Choosing N-representability conditions beyond P, Q and G: 8 electrons in 8 orbitals of NiCN⁺

NiCN⁺. It lies along z. Bond lengths in Å: Ni–C 1.84; C–N 1.17. We keep 8 electrons in 8 localized RHF/def2-SVP orbitals, and freeze the other 32. Filled in the mean field: 1 = dx²−y²(Ni), 2 = σ(Ni–C), 3 = sp(N), 4 = πy(C–N). Empty: 5 = sd(Ni), 6 = σ*(Ni–C), 7 = πy*(C–N), 8 = outer sp(N). Outer orbitals lie beyond the valence shells.

H = Σ h_pq E_pq + ½ Σ (pq|rs)(E_pq E_rs − δ_qr E_ps), where E_pq = a_p†a_q + b_p†b_q, and a and b annihilate up and down electrons. Our bounds are for this finite model, defined by these rounded integrals, with h_pq = h_qp, (pq|rs) = (qp|rs) = (rs|pq) and all others zero. Repulsion integrals under 8 were replaced by their mean field. All energies are in millihartree.
h11 = −3551, h22 = −3536, h33 = −3250, h44 = −3212, h55 = −2890, h66 = −2833, h77 = −2977, h88 = −1812, h23 = 12, h25 = 231, h26 = 90, h35 = 32, h36 = 24, h38 = 386, h47 = 42, h56 = 637, h58 = 11, h68 = −6
(11|11) = 1014, (11|22) = 412, (11|33) = 157, (11|44) = 216, (11|55) = 638, (11|66) = 590, (11|77) = 227, (11|88) = 148, (22|22) = 607, (22|33) = 244, (22|44) = 377, (22|55) = 353, (22|66) = 407, (22|77) = 409, (22|88) = 221, (33|33) = 770, (33|44) = 466, (33|55) = 152, (33|66) = 174, (33|77) = 513, (33|88) = 609, (44|44) = 512, (44|55) = 204, (44|66) = 246, (44|77) = 521, (44|88) = 392, (55|55) = 501, (55|66) = 459, (55|77) = 212, (55|88) = 144, (66|66) = 468, (66|77) = 262, (66|88) = 162, (77|77) = 559, (77|88) = 424, (88|88) = 527
(15|15) = 27, (16|16) = 21, (24|24) = 24, (25|25) = 22, (26|26) = 87, (27|27) = 39, (34|34) = 36, (37|37) = 60, (38|38) = 130, (47|47) = 154, (48|48) = 13, (56|56) = 116, (67|67) = 10, (78|78) = 20
(11|23) = 13, (11|25) = −97, (11|26) = 119, (11|35) = −16, (11|36) = 24, (11|47) = 49, (11|56) = −252, (11|68) = −20, (22|25) = −38, (22|26) = −94, (22|38) = −16, (22|47) = 112, (22|56) = −71, (33|23) = −10, (33|26) = −40, (33|36) = −40, (33|38) = −190, (33|47) = −174, (33|56) = −8, (33|68) = 30, (44|26) = −78, (44|36) = −16, (44|38) = −82, (44|47) = −32, (44|56) = −15, (44|68) = 14, (55|23) = 10, (55|25) = −62, (55|26) = 76, (55|35) = −10, (55|36) = 17, (55|47) = 42, (55|56) = −160, (55|68) = −14, (66|23) = 9, (66|25) = −63, (66|26) = 36, (66|35) = −10, (66|36) = 14, (66|38) = −10, (66|47) = 60, (66|56) = −143, (66|68) = −14, (77|23) = −8, (77|25) = −8, (77|26) = −90, (77|36) = −19, (77|38) = −108, (77|47) = −38, (77|56) = −18, (77|68) = 15, (88|23) = −8, (88|26) = −33, (88|36) = −29, (88|38) = −121, (88|47) = −129, (88|68) = 23
(12|16) = 8, (15|16) = −18, (24|27) = 29, (24|46) = −9, (24|67) = −13, (25|26) = −15, (25|56) = 47, (26|47) = −33, (26|56) = −50, (27|37) = −12, (27|46) = −12, (27|67) = −17, (34|37) = −44, (34|78) = 16, (36|38) = 14, (36|47) = 13, (36|56) = −8, (37|48) = 12, (37|78) = −20, (38|47) = 67, (38|68) = −11, (47|68) = −11, (48|78) = −14

How cheaply can we bound the energy E of the lowest singlet to within 1.5? The variational 2-RDM (two-electron reduced density matrix) lower bound, or bootstrap, is a semidefinite program. Its unknowns are the one- and two-body moments (expectation values), and it minimizes ⟨H⟩ under conditions that the true state meets. The moments that it finds, the minimizer, need not be those of any state. They can be taken real, and averaged over spin rotations and the changes of orbitals' signs that leave H unchanged. We start with the sum rules ⟨N⟩ = 8, ⟨E_pq N⟩ = 8⟨E_pq⟩ and ⟨S²⟩ = 0, and with ⟨O†O⟩ ≥ 0 for every O that removes two electrons (the P condition), adds two (Q) or moves one (G). At each step we try further conditions, going on to larger ones, up to a limit, if none gains much. We shortlist them by their results, and from that list keep the cheapest that meets the target, or else the cheapest that gains at least half as much as the best.

For orbital 1, say, α1 = a1†a1, β1 = b1†b1, α1′ = 1 − α1, n1 = E11, m1 = 2 − n1, S1 is its spin, and z1, s1 and d1 project on zero, single and double occupation. A configuration lists the number of electrons in each orbital. The upper bound comes from a trial state, here the lowest singlet eigenvector, at −16897.26. Its main configurations, with their weights rounded down, are 22220000 84.9%, 02222000 4.9%, 02221100 4.2%, 22200020 2.5%, 02220200 0.88%, 20220200 0.50%. Numbers are computed in floating point unless they are called proved. Proved bounds are rounded outwards. Unproved energies and gains can be off by 1 in their last digit, as we round them so that they add up. Working uses the printed numbers, an expectation value given without working uses the unrounded moments, and a 0 may be a small number rounded.

Step 1. P, Q and G give −16923.35, which leaves a gap of 26.09. We show a few of the moments, rounded, in units of 10⁻³. We mostly pick ones that differ a lot from the trial state's, or that a test below depends on.
moment | meaning | trial state | minimizer
m4 | holes in πy(C–N) | 65 | 223
n5 | electrons in sd(Ni) | 151 | 414
m1n5 | holes in dx²−y²(Ni) times electrons in sd(Ni) | 299 | 532
m2n5 | holes in σ(Ni–C) times electrons in sd(Ni) | 6 | 70
m3n7 | holes in sp(N) times electrons in πy*(C–N) | 13 | 54
m4n7 | holes in πy(C–N) times electrons in πy*(C–N) | 122 | 171
E65 | an electron from sd(Ni) to σ*(Ni–C) | −100 | −200
Against the trial state, the minimizer changes the terms of H that move no electrons by +40.0. Among the others, it saves most on moving an electron from sd(Ni) to σ*(Ni–C) (−25.9).
With K = n5 + n6 + n7 + n8 electrons excited, ⟨K(K − 1)⟩/⟨K⟩ would be 1 for double excitations alone. It is 1.14 in the trial state and 1.52 in the minimizer, whose excitations come in larger bunches.

To find the numbered tests, we scan thousands of simple inequalities at the minimizer, and pick a few that it breaks, favouring short ones with a large estimated gain.

(1) X = n5 + n6 − m1 − m2, the electrons in dx²−y²(Ni), σ(Ni–C), sd(Ni) and σ*(Ni–C) less 4, takes integer values, so X² ≥ X.
⟨X⟩ = ⟨n5 + n6 − m1 − m2⟩ = 414 + 155 − 343 − 55 = 171
⟨X²⟩ = ⟨m1 + m2 + n5 + n6 + 2 z1 + 2 z2 + 2 d5 + 2 d6 + 2 m1m2 − 2 m1n5 − 2 m1n6 − 2 m2n5 − 2 m2n6 + 2 n5n6⟩ = 343 + 55 + 414 + 155 + 2(106) + 2(20) + 2(112) + 2(27) + 2(74) − 2(532) − 2(172) − 2(70) − 2(91) + 2(75) = 65
⟨½X(X − 1)⟩ = ½(65) − ½(171) = −53, which is impossible. The trial state gives 1.5.

(2) X = α3′ + α4′ + β4′ − β7 − α8 takes integer values, so X(X − 1) ≥ 0.
⟨½X(X − 1)⟩ = ⟨β7 + α8 + α3′α4′ + α3′β4′ − α3′β7 − α3′α8 + α4′β4′ − α4′β7 − β4′β7 − α4′α8 − β4′α8 + β7α8⟩ = 43 + 7 + 3 + 5 − 16 − 7 + 27 − 42 − 43 − 4 − 5 + 5 = −27, which is impossible. The trial state gives 1.

Erdahl's T1 condition is ⟨O†O + OO†⟩ ≥ 0 for any sum O of products of three annihilators. The three-body terms cancel. T2 is like T1, but for products of a creator followed by two annihilators. T2′ extends T2 by letting each of its two squares add its own single annihilators, on any of the same orbitals, to O. Braces limit O to some orbitals. Three sets in braces give the orbitals for each of O's three factors. Doublet or quartet limits O to that spin. We can ask that a few orbitals have a positive reduced density matrix, with only the electron numbers and spins that the other orbitals can complete. Its higher moments are new unknowns, shared with any other condition on those orbitals.
A condition's cost is its number of Lagrange multipliers: one for an equation or inequality, and r(r + 1)/2 for each spin block with r rows, which makes 6304 for P, Q and G. Its least eigenvalue is that of its matrix at the current minimizer, in the moments' units, with a row for each distinct product of operators. Its gain is the rise in the bound when we add it and solve again. A density matrix has a row for each allowed state. Higher moments are chosen to make the least eigenvalue as large as possible, even where kept conditions share them.
To search for good orbitals for a type of condition, we estimate the gains of many choices, solve with up to three of the most promising, and list the best. Other candidates may just take the orbitals of a numbered test. In all we solve with 14 conditions, and list 9.
condition | cost | least eigenvalue | gain
(1) alone | 1 | – | 5.86
(2) alone | 1 | – | 4.53
T2 on {4,7}†{1}{2,3,5,6} | 172 | −23 | 2.35
quartet T1 on {2,3,4,5,6,7} | 210 | −15 | 3.49
density matrices of all pairs | 420 | −3.9 | 4.13
T2 on {2,3,7} | 423 | −8.4 | 0.78
density matrix of {3,4,7,8} | 945 | −0.31 | 8.88
density matrix of {1,2,5,6} | 945 | −0.64 | 18.21
T2′ on {4,7}†{1,7}{2,3,5,6} | 1217 | −23 | 4.34
We keep the density matrix of {1,2,5,6}, and the gap falls to 7.88.

Step 2. The unit is now 10⁻⁴.
moment | meaning | trial state | minimizer
d7 | πy*(C–N) doubly occupied | 314 | 355
n5 | electrons in sd(Ni) | 1505 | 1866
S1·S4 | spin correlation of dx²−y²(Ni) and πy(C–N) | 0 | −87
S2·S7 | spin correlation of σ(Ni–C) and πy*(C–N) | 6 | 27
E72E64 | electrons from σ(Ni–C) to πy*(C–N) and from πy(C–N) to σ*(Ni–C) | 281 | 680
⟨K(K − 1)⟩/⟨K⟩ is 1.59, against 1.14 in the trial state.

(3) W = S4·S7 − 2 S2·S7 vanishes unless πy*(C–N) has an unpaired electron. If only orbital 4 has one too, W ≥ −¾, and if only 2 has, W ≥ −½. If both have, W is −¼ in the quartet and ¼ ± ½√7 in the doublets. So, rounding down, W ≥ −(9/8) s7.
⟨(9/8) s7 + S4·S7 − 2 S2·S7⟩ = (9/8)(37) + (−46) − 2(27) ≈ −58, which is impossible. The trial state gives 35. Mixing in 58/93 ≈ 62% of the trial state would repair it, so alone it can close at most that much of the gap.

(4) The spin of σ(Ni–C) can couple to πy*(C–N) only while that holds one electron, and S2·S7 is −¾ in a singlet and ¼ in a triplet. So S2·S7 ≤ ¼ s7.
⟨¼ s7 − S2·S7⟩ = ¼(37) − 27 = −17.75, which is impossible. The trial state gives 11.9. So alone it can close at most 17.75/29.65 ≈ 60% of the gap.

(5) This tests the amplitude for moving two electrons from πy(C–N) and σ*(Ni–C) to σ(Ni–C) and πy*(C–N) with the T2 operators u = b7†a4a7, v = b2†a2a4 and w = b6†a2a7, writing (u,v) for ⟨u†v + vu†⟩.
(u,u) = ⟨α4α7β7′ + α4′α7′β7⟩ = ⟨α7 − α4′α7 + α4′β7 − α7β7⟩ = 374 − 354 + 323 − 355 = −12, which is already impossible
(v,v) = ⟨α2β2′α4 + α2′β2α4′⟩ = ⟨β2′ − α2′β2′ + α2′α4′ − β2′α4′⟩ = 152 − 114 + 27 − 59 = 6
(w,w) = ⟨α2β6′α7 + α2′β6α7′⟩ = ⟨α7 + α2′β6 − α2′α7 − β6α7⟩ = 374 + 113 − 78 − 84 = 325
(u,v) = ⟨a2†b7†b2a7⟩ = −18
(u,w) = ⟨−a2†b7†b6a4⟩ = −96
(v,w) = ⟨−a7†b2†b6a4⟩ = 10
For O = 4u + v + w, (O,O) = 16(−12) + 6 + 325 + 8(−18) + 8(−96) + 2(10) = −753, which is impossible. The trial state gives 168.

We solve with 17 conditions, and list 12. From a long list like this one we also drop some at random, but never the best of all.
condition | cost | least eigenvalue | gain
(4) alone | 1 | – | 0.20
(3) alone | 1 | – | 0.25
(5) with any coefficients | 6 | −43 | 0.50
(4) for every choice of orbitals | 56 | – | 0.27
density matrix of {2,4,7} | 105 | −2.4 | 0.67
T2 on {2,6,7}†{2,4}{4,7} | 276 | −48 | 0.81
(3) for every choice of orbitals | 336 | – | 0.26
T2 on {2,4,7} | 423 | −31 | 0.45
density matrix of {2,4,6,7} | 945 | −1.6 | 2.32
density matrix of {3,4,7,8} | 945 | −0.81 | 1.24
T1 on {7,8}{2,3,4,7}{2,3,4,6,7} | 1082 | −55 | 2.07
T2′ on {2,3,5,6,7}†{2,7}{4,7} | 1248 | −50 | 1.11
We keep the density matrix of {2,4,6,7}, and the gap falls to 5.56.

Step 3.
moment | meaning | trial state | minimizer
m3n7 | holes in sp(N) times electrons in πy*(C–N) | 127 | 272
m3n8 | holes in sp(N) times electrons in outer sp(N) | 157 | 222
m4n5 | holes in πy(C–N) times electrons in sd(Ni) | 99 | 395
n5n7 | electrons in sd(Ni) times electrons in πy*(C–N) | 107 | 450
E83² | a pair from sp(N) to outer sp(N) | −1091 | −1275
⟨K(K − 1)⟩/⟨K⟩ is 1.55, against 1.14 in the trial state.

(6) This tests the amplitude for moving an electron from σ(Ni–C) to sp(N) with the T1 operators u = a3b7a8, v = b3a7a8, w = a2b7a8 and x = b2a7a8.
(u,u) = ⟨α3β7α8 + α3′β7′α8′⟩ = ⟨α3′ − α3′β7 − α3′α8 + β7α8⟩ = 103 − 75 − 62 + 33 = −1, which is already impossible
(v,v) = ⟨β3α7α8 + β3′α7′α8′⟩ = ⟨β3′ − β3′α7 − β3′α8 + α7α8⟩ = 103 − 75 − 49 + 24 = 3
(w,w) = ⟨α2β7α8 + α2′β7′α8′⟩ = ⟨α2′ − α2′β7 − α2′α8 + β7α8⟩ = 138 − 54 − 19 + 33 = 98
(x,x) = ⟨β2α7α8 + β2′α7′α8′⟩ = ⟨β2′ − β2′α7 − β2′α8 + α7α8⟩ = 138 − 54 − 30 + 24 = 78
(u,v) = ⟨−a3†b7†b3a7⟩ = 13
(u,w) = ⟨−a3†a2 + a3†a2β7 + a3†a2α8⟩ = −(−12) + 17 + 0 = 29
(u,x) = ⟨−a3†b7†b2a7⟩ = −2
(v,w) = ⟨−a7†b3†b7a2⟩ = −2
(v,x) = ⟨−b3†b2 + b3†b2α7 + b3†b2α8⟩ = −(−12) + 17 + 0 = 29
(w,x) = ⟨−a2†b7†b2a7⟩ = 7
For O = 3u − 3v − w + x, (O,O) = 9(−1) + 9(3) + 98 + 78 − 18(13) − 6(29) + 6(−2) + 6(−2) − 6(29) − 2(7) = −426, which is impossible. The trial state gives 140. So alone it can close at most 426/566 ≈ 75% of the gap.

We solve with 13 conditions, and list 8.
condition | cost | least eigenvalue | gain
(6) alone | 1 | – | 0.13
(6) with any coefficients | 10 | −21 | 0.13
quartet T1 on {1,2,3,5,6,8} | 210 | −30 | 0.25
density matrix of {2,3,4,7} | 945 | −0.89 | 1.36
T2 on {2,3,5,6,8}†{2,3}{4,7} | 1030 | −27 | 0.33
T1 on {7,8}{2,3,4,7}{2,3,4,6,7} | 1082 | −30 | 1.17
T1 on {2,3}{2,4,6,7,8}{2,4,6,7,8} | 1171 | −28 | 0.65
T2′ on {3,4,7}†{7,8}{2,3,7,8} | 1201 | −24 | 0.17
We keep the density matrix of {2,3,4,7}, and the gap falls to 4.20.

Step 4.
moment | meaning | trial state | minimizer
m1n7 | holes in dx²−y²(Ni) times electrons in πy*(C–N) | 150 | 482
m3n8 | holes in sp(N) times electrons in outer sp(N) | 157 | 203
n5n7 | electrons in sd(Ni) times electrons in πy*(C–N) | 107 | 454
E62 | an electron from σ(Ni–C) to σ*(Ni–C) | 573 | 591
E53m1 | an electron from sp(N) to sd(Ni), times holes in dx²−y²(Ni) | 2 | −339
Against the trial state, the minimizer changes the terms of H that move no electrons by +9.7. Among the others, it saves most on moving an electron from σ(Ni–C) to σ*(Ni–C) (−2.1), then an electron from sd(Ni) to σ*(Ni–C) (−1.9), then a pair from sp(N) to outer sp(N) (−1.6).
⟨K(K − 1)⟩/⟨K⟩ is 1.54, against 1.14 in the trial state.

(7) This tests the amplitude for moving an electron from sd(Ni) to σ*(Ni–C) with the T2 operators u = b3†b1a3, v = b3†b1a5, w = b3†b1a6 and x = b6†b1a3.
(u,u) = ⟨β1α3β3′ + β1′α3′β3⟩ = ⟨β3′ + β1′α3′ − β1′β3′ − α3′β3′⟩ = 28
(v,v) = ⟨β1β3′α5 + β1′β3α5′⟩ = ⟨β1′ − β1′β3′ − β1′α5 + β3′α5⟩ = 347
(w,w) = ⟨β1β3′α6 + β1′β3α6′⟩ = ⟨β1′ − β1′β3′ − β1′α6 + β3′α6⟩ = 760
(x,x) = ⟨β1α3β6′ + β1′α3′β6⟩ = ⟨1 − β1′ − α3′ − β6 + β1′α3′ + β1′β6 + α3′β6⟩ = 8764
(u,v) = ⟨−a5†a3β1′ + a5†a3β3′⟩ = 88
(u,w) = ⟨−a6†a3β1′ + a6†a3β3′⟩ = 59
(u,x) = ⟨−b6†b3 + b6†b3β1′ + b6†b3α3′⟩ = −255
(v,w) = ⟨−a6†a5β1′ + a6†a5β3′⟩ = 497
(v,x) = ⟨−a5†b6†b3a3⟩ = −19
(w,x) = ⟨−a6†b6†b3a3⟩ = 2
For O = 20u − 16v + 9w + x, (O,O) = 400(28) + 256(347) + 81(760) + 8764 − 640(88) + 360(59) + 40(−255) − 288(497) − 32(−19) + 18(2) = −17416, which is impossible. The trial state gives 15790.

(8) This tests the amplitude for moving two electrons from sp(N) and πy*(C–N) to πy(C–N) and outer sp(N) with the T1 operators u = a3b4a8, v = a3b7a8, w = b3a4a8 and x = a3b3a7.
(u,u) = ⟨α3β4α8 + α3′β4′α8′⟩ = ⟨α8 + α3′β4′ − α3′α8 − β4′α8⟩ = 59 + 34 − 57 − 28 = 8
(v,v) = ⟨α3β7α8 + α3′β7′α8′⟩ = ⟨α3′ − α3′β7 − α3′α8 + β7α8⟩ = 96 − 57 − 57 + 25 = 7
(w,w) = ⟨β3α4α8 + β3′α4′α8′⟩ = ⟨α8 + β3′α4′ − β3′α8 − α4′α8⟩ = 59 + 34 − 44 − 19 = 30
(x,x) = ⟨α3β3α7 + α3′β3′α7′⟩ = ⟨α7 + α3′β3′ − α3′α7 − β3′α7⟩ = 380 + 62 − 52 − 57 = 333
(u,v) = ⟨−b7†b4α3′ + b7†b4α8⟩ = −(−9) + (−1) = 8
(u,w) = ⟨−a3†b4†b3a4⟩ = −8
(u,x) = ⟨a8†b4†b3a7⟩ = −46
(v,w) = ⟨−a3†b7†b3a4⟩ = −4
(v,x) = ⟨a8†b7†b3a7⟩ = 8
(w,x) = ⟨−a4†a8†a7a3⟩ = 87
For O = 3u − 3v − 2w + x, (O,O) = 9(8) + 9(7) + 4(30) + 333 − 18(8) − 12(−8) + 6(−46) + 12(−4) − 6(8) − 4(87) = −180, which is impossible. The trial state gives 133. So alone it can close at most 180/313 ≈ 58% of the gap.

The Brillouin conditions are ⟨[H, E_pq]⟩ = 0, which holds in any eigenstate.
We solve with 29 conditions, and list 12.
condition | cost | least eigenvalue | gain
(8) alone | 1 | – | 0.11
(8) with any coefficients | 10 | −8.3 | 0.11
Brillouin conditions | 28 | – | 0.08
density matrix of {3,4,7,8} | 945 | −0.46 | 0.97
density matrix of {1,3,5,6} | 945 | −1.7 | 0.50
T1 on {2,3,4,6,7,8} | 2695 | −22 | 0.82
quartet T2 on {2,3,5,6,7}†{1,3,5,6,8}{2,3,5,6,8} | 2850 | −38 | 0.25
T2′ on {3,4,7,8} | 2928 | −22 | 0.48
quartet T2 on {2,3,4,5,6,7,8}†{1,3,5,6,8}{2,3,5,6,8} | 5565 | −40 | 0.35
T1 on {1,2,3,4,6,7,8} | 6958 | −23 | 0.86
T2 on {2,3,4,7,8} | 9150 | −23 | 0.54
all of T1 | 15792 | −45 | 1.50
We keep the density matrix of {3,4,7,8}, and the gap falls to 3.23.

Step 5.
moment | meaning | trial state | minimizer
d8 | outer sp(N) doubly occupied | 30 | 34
m1m3 | holes in dx²−y²(Ni) times holes in sp(N) | 31 | 320
m3n5 | holes in sp(N) times electrons in sd(Ni) | 22 | 275
S2·S8 | spin correlation of σ(Ni–C) and outer sp(N) | 0 | 16
E65 | an electron from sd(Ni) to σ*(Ni–C) | −996 | −1051
⟨K(K − 1)⟩/⟨K⟩ is 1.43, against 1.14 in the trial state.

(9) The spin of σ(Ni–C) can couple to outer sp(N) only while that holds one electron. So S2·S8 ≤ ¼ s8.
⟨¼ s8 − S2·S8⟩ = ¼(42) − 16 = −5.5, which is impossible. The trial state gives 8.9. So alone it can close at most 5.5/14.4 ≈ 38% of the gap.

We solve with 12 conditions, and list 11.
condition | cost | least eigenvalue | gain
(9) alone | 1 | – | 0.02
density matrix of {2,8} | 15 | −2.6 | 0.02
Brillouin conditions | 28 | – | 0.09
density matrices of all pairs | 420 | −2.6 | 0.02
density matrices of {2,3,8}, {2,4,8}, {2,7,8} and {3,6,8} | 420 | −1.2 | 0.34
density matrix of {2,3,6,8} | 945 | −0.64 | 0.61
T2 on {1,2,3,5,6} | 9150 | −115 | 0.39
T2 on {1,2,3,4,5,6,7}†{1,2,5,6}{1,4,5,6} | 15526 | −74 | 0.41
all of T1 | 15792 | −58 | 1.00
T2 on {1,2,3,5,6,8}†{1,2,5,6}{1,2,3,5,6,8} | 22098 | −121 | 0.74
T2′ on {1,2,3,5,6,7}†{1,2,5,6,7}{1,2,3,4,5,6,7} | 47730 | −147 | 1.35
We keep all of T1, and the gap falls to 2.23.

Step 6.
moment | meaning | trial state | minimizer
m1m3 | holes in dx²−y²(Ni) times holes in sp(N) | 31 | 201
m3n5 | holes in sp(N) times electrons in sd(Ni) | 22 | 167
n5n7 | electrons in sd(Ni) times electrons in πy*(C–N) | 107 | 284
E62 | an electron from σ(Ni–C) to σ*(Ni–C) | 573 | 598
E65 | an electron from sd(Ni) to σ*(Ni–C) | −996 | −1034
⟨K(K − 1)⟩/⟨K⟩ is 1.36, against 1.14 in the trial state.

condition | cost | least eigenvalue | gain
T2′ on {1,3,5,6,8}†{1,2,3,6}{1,5,6,8} | 13773 | −27 | 0.18
T2 on {2,3,4,5,6,7} | 27531 | −30 | 0.22
T2′ on {1,2,3,5,6,7}†{1,2,5,6,7}{1,2,3,4,5,6,7} | 47730 | −44 | 0.73
T2 on {1,2,3,5,6,7}†{1,2,3,4,5,6}{1,2,3,5,6,7} | 47904 | −36 | 0.31
We keep T2′ on {1,2,3,5,6,7}†{1,2,5,6,7}{1,2,3,4,5,6,7}, and the gap falls to 1.50.

These six additions cost 67302, and meet the target, to these digits. Leaving out each addition in turn would lose 0.29, 0.09, 0.46, 0.29, 0.38 and 0.73. For comparison, P, Q and G would leave 8.62 with all of T1 at a cost of 15792, or 1.44 with all of T2′ at a cost of 164856.

For the conditions that we kept, the Lagrange multipliers write H as a constant plus terms with nonnegative expectation values (a sum-of-squares certificate, too long to print). Rounding them and the trial state, checking in exact arithmetic and rounding the result outwards proves −16898.76 ≤ E ≤ −16897.25. Strictly, that window is slightly wider than the target.
Evaluating the certificate in the trial state shows where the remaining gap is, rounded so as to add up: 0.01 in P, 0.04 in Q, 0.62 in G, 0.04 in the density matrix of {1,2,5,6}, 0.07 in the density matrix of {2,4,6,7}, 0.06 in the density matrix of {2,3,4,7}, 0.05 in the density matrix of {3,4,7,8}, 0.20 in all of T1 and 0.41 in T2′ on {1,2,3,5,6,7}†{1,2,5,6,7}{1,2,3,4,5,6,7}.